Free energy of the Ising antiferromagnet on the hexagonal diamond lattice with two types of bond

The infinite hexagonal diamond lattice has sites A, B, C and D in each cell (x,y,z). With a bare letter meaning cell 0, the bonds of type 1 are the translates of A–B, A–B(−1,0,0), A–B(0,−1,0), A–D(0,0,−1), C–D, C–D(1,0,0) and C–D(0,1,0); those of type 2 are the translates of B–C. Each site has a spin + or −, and δᵢⱼ is 1 for equal spins and 0 otherwise. The Boltzmann weight has a factor (1/2)^δᵢⱼ for each bond of type 1 and (1/6)^δᵢⱼ for each bond of type 2. Up to a shift of the energy's zero, that is H = −ΣJσᵢσⱼ with βJ₁ = −0.347 and βJ₂ = −0.896. Z sums these weights on a box of N sites with free boundaries. Bound p = lim (ln Z)/N, which is −βf per site.

Bounds are rounded outwards (lower ones down, upper ones up), and the gaps between them come from the printed numbers.

Give the states +, − independent probabilities (12/13, 1/13) on A; (1/28, 27/28) on B; (27/28, 1/28) on C; (1/13, 12/13) on D. By Gibbs–Bogoliubov, p is at least any state's entropy plus its mean log weight, here 0.2126 + 0.1962 ln(1/2) + 0.0172 ln(1/6), so p ≥ 0.0457.

Order the sites by z, then y, then x, then letter, and write the weight as a product of one factor W per site, which depends on that site and on a few earlier ones, its shield. Summing over the last site turns its W into a number R(shield), and so on backwards, so each site multiplies Z by between min R and max R. Moving a positive factor from some sites in one W to their translates in another leaves p unchanged, and can make R more even. Each site is numbered 0, and its shield 1, 2, … is the first k of its list, but always includes those before the semicolon, with which it interacts.
A: B(−1,0,0), B(0,−1,0), D(0,0,−1); D(0,1,−1), B(1,−1,0), D(1,0,−1), C(−1,0,0), C(1,−1,0), C(0,−1,0), D(1,1,−1)
B: A; D(0,1,−1), B(1,−1,0), D(1,0,−1), C(−1,0,0), C(1,−1,0), C(0,−1,0), D(1,1,−1), D(0,2,−1), D(−1,2,−1)
C: B; C(−1,0,0), C(1,−1,0), C(0,−1,0), C(2,−1,0), D(1,1,−1), D(0,1,−1), D(1,−1,0), D(0,2,−1), D(−1,2,−1)
D: C, C(−1,0,0), C(0,−1,0); D(−1,0,0), D(1,−1,0), D(0,−1,0), C(1,−1,0), D(2,−1,0), D(−1,−1,0), D(1,−2,0)
Shield states are listed up to reversing all spins.

With nothing moved, only the sites that interact with site 0 matter.
A: W = (1/2)^(δ₀₁ + δ₀₂ + δ₀₃), so R(+++) = 1/8 + 1 = 9/8, R(++−) = R(+−+) = R(+−−) = 1/4 + 1/2 = 3/4.
B: W = (1/2)^δ₀₁, and R = 1/2 + 1 = 3/2 always.
C: W = (1/6)^δ₀₁, and R = 1/6 + 1 = 7/6 always.
D: W = (1/2)^(δ₀₁ + δ₀₂ + δ₀₃), so R(+++) = 1/8 + 1 = 9/8, R(++−) = R(+−+) = R(+−−) = 1/4 + 1/2 = 3/4.
Hence 3/4 × 3/2 × 7/6 × 3/4 ≤ e^(4p) ≤ 9/8 × 3/2 × 7/6 × 9/8, and −0.004 ≤ p ≤ 0.199.

At k = 3, move factors from 1,2 of A to 0,3 of B and 2,3 of A to 0,2 of B.
A: W = (1/2)^(δ₀₁ + δ₀₂ + δ₀₃) · (4/5)^(δ₁₂ + δ₂₃), so R(+++) = 2/25 + 16/25 = 18/25, R(++−) = R(+−−) = 1/5 + 2/5 = 3/5, R(+−+) = 1/4 + 1/2 = 3/4.
B: W = (1/2)^δ₀₁ · (5/4)^(δ₀₂ + δ₀₃), so R(+++) = 25/32 + 1 = 57/32, R(++−) = R(+−+) = 5/8 + 5/4 = 15/8, R(+−−) = 1/2 + 25/16 = 33/16.
C: W = (1/6)^δ₀₁, and R = 1/6 + 1 = 7/6 always.
D: W = (1/2)^(δ₀₁ + δ₀₂ + δ₀₃), so R(+++) = 1/8 + 1 = 9/8, R(++−) = R(+−+) = R(+−−) = 1/4 + 1/2 = 3/4.
Hence 3/5 × 57/32 × 7/6 × 3/4 ≤ e^(4p) ≤ 3/4 × 33/16 × 7/6 × 9/8, and −0.017 ≤ p ≤ 0.178.

At k = 4, move factors from 1,2 of A to 0,3 of B; 1,3 of A to 0,4 of B; 2,3 of A to 0,2 of B; 2,4 of C to 0,3 of C; 1,2 of D to 0,2 of C; 1,3 of D to 0,4 of C and 2,3 of D to 0,3 of C.
A: W = (1/2)^(δ₀₁ + δ₀₂ + δ₀₃) · (9/11)^(δ₁₂ + δ₁₃ + δ₂₃), so R(++++) = R(+++−) = 0.0685 + 0.5477 = 0.6162, and otherwise R = 0.6136.
B: W = (1/2)^δ₀₁ · (11/9)^(δ₀₂ + δ₀₃ + δ₀₄), so R(++++) = 0.913 + 1 = 1.913, R(+++−) = R(++−+) = R(+−++) = 0.747 + 1.222 = 1.969, R(++−−) = R(+−+−) = R(+−−+) = 0.611 + 1.494 = 2.105, R(+−−−) = 0.500 + 1.826 = 2.326.
C: W = (1/6)^δ₀₁ · (7/8)^(δ₀₃ − δ₂₄) · (11/9)^(δ₀₂ + δ₀₃ + δ₀₄), so R(++++) = 0.304 + 1.143 = 1.447, R(+++−) = R(+−++) = 0.218 + 1.222 = 1.440, R(++−+) = 0.285 + 1.222 = 1.507, R(++−−) = R(+−−+) = 0.204 + 1.307 = 1.511, R(+−+−) = 0.204 + 1.707 = 1.911, R(+−−−) = 0.190 + 1.826 = 2.016.
D: W = (1/2)^(δ₀₁ + δ₀₂ + δ₀₃) · (9/11)^(δ₁₂ + δ₁₃ + δ₂₃), so R(++++) = R(+++−) = 0.0685 + 0.5477 = 0.6162, and otherwise R = 0.6136.
Hence, rounding outwards, 0.6136 × 1.912 × 1.440 × 0.6136 ≤ e^(4p) ≤ 0.6162 × 2.326 × 2.017 × 0.6162, and 0.008 ≤ p ≤ 0.145.

Next, arbitrary moved factors are optimized for each side separately, the lower one by a local search. The upper bound is then the Markov entropy decomposition, which replaces the entropy per site by that of a site given its shield. Gaps are relative to Δ = p + 0.1373, the gain over uniformly random states, which is 0.214 at the midpoint of the best bounds.
k | shield states | p ≥ | p ≤ | gap/Δ | time
1 | 10 | 0.061 | 0.199 | 64% | 0.1 s
2 | 12 | 0.062 | 0.158 | 45% | 0.1 s
3 | 16 | 0.063 | 0.158 | 44% | 0.2 s
4 | 32 | 0.065 | 0.127 | 29% | 0.1 s
6 | 128 | 0.066 | 0.108 | 20% | 0.3 s
8 | 512 | 0.067 | 0.093 | 12% | 0.7 s
10 | 2,048 | 0.067 | 0.087 | 9.3% | 4 s

The table's best lower bound uses factors that break the symmetry as the product state does. The symmetric ones found give only 0.047. The Bethe approximation, 0.0683, is not excluded by the bounds. At k = 8, the upper bound is 0.199 with nothing moved, no better with one-site factors, 0.094 with pairs, no better with triples and 0.093 with four-site factors, as with all factors.

The local distribution that attains the k = 10 upper bound has, uncertified, ⟨δᵢⱼ⟩ = 0.217 on type 1 and ⟨δᵢⱼ⟩ = 0.103 on type 2, against 0.112 and 0.069 in the product state.